A Delsarte–Yudin test of the axes through an eigenspace embedding of the Taylor graph of the Higman–Sims group as a ground state of (1 − r²)³ on ℝP²¹

N = 176 undirected axes in ℝ²² act as classical particles. Two at an angle θ have the distance r = sin θ. The energy E sums (1 − r²)³ over all 15400 pairs, and E₀ is its minimum. The candidate is the axes through the vertices of the Taylor graph of the Higman–Sims group, which is distance-regular with intersection array {175, 72, 1; 1, 72, 175}, projected on the eigenspace 35 of its adjacency matrix and normalized.

A vertex has 175, 175, 1 others at graph distances 1, 2, 3. The eigenvalue equation for the inner products t_i at distance i reads 175t₁ = 35, 1 + 102t₁ + 72t₂ = 35t₁, 72t₁ + 102t₂ + t₃ = 35t₂, so they are 1/5, −1/5, −1. Their squares sum to 16 over all vertices, which confirms the dimension 352/16 = 22. Opposite points share an axis, so the counts at ± each inner product are added and halved.

With t = cos²θ, a pair has f(t) = t³. The zonal polynomials of ℝP²¹ are P₁ = (22t − 1)/21, P₂ = (208t² − 48t + 1)/161, P₃ = (1456t³ − 728t² + 78t − 1)/805, … Decimals are calculated from unrounded values, and then rounded.
t | partners n | f | P₁ | P₂ | P₃
1/25 | 175 | 1/15625 | −1/175 | −367/100625 | 0.0013023
So E/N = ½ Σ n f = 7/1250. The candidate's structure factors S_k = 1 + Σ n P_k are S₁ = 0, S₂ = 208/575, S₃ = 88256/71875, so it's a 1-design. Any configuration's S_k are sums of squares, and for h = Σ c_k P_k,
2E/N = 176c₀ − h(1) + Σ n (f − h) + Σ_(k≥1) c_k S_k.
A bound needs h ≤ f and c₁, c₂, … ≥ 0.

Equality needs h to touch f at the candidate's value of t, tangentially. That takes degree 1, which the design's strength covers. At t = 1/25, f = 1/15625 and f′ = 3/625, so the tangent is h = 31/343750 + (63/13750) P₁. The slack f − h = (1/25)(t − 1/25)²(2 + 25t) is nonnegative on [0, 1).

Hence E₀/N ≥ (176c₀ − h(1))/2 = (176 × 31/343750 − 73/15625)/2. Both slack sums vanish exactly on the candidate, so it is a ground state, and E₀/N = 0.00560000 exactly. Newton's products have no negative coefficient on P₁, P₂, …, so the proof works for every f with nonnegative derivatives: the candidate is universally optimal in Cohn and Kumar's sense.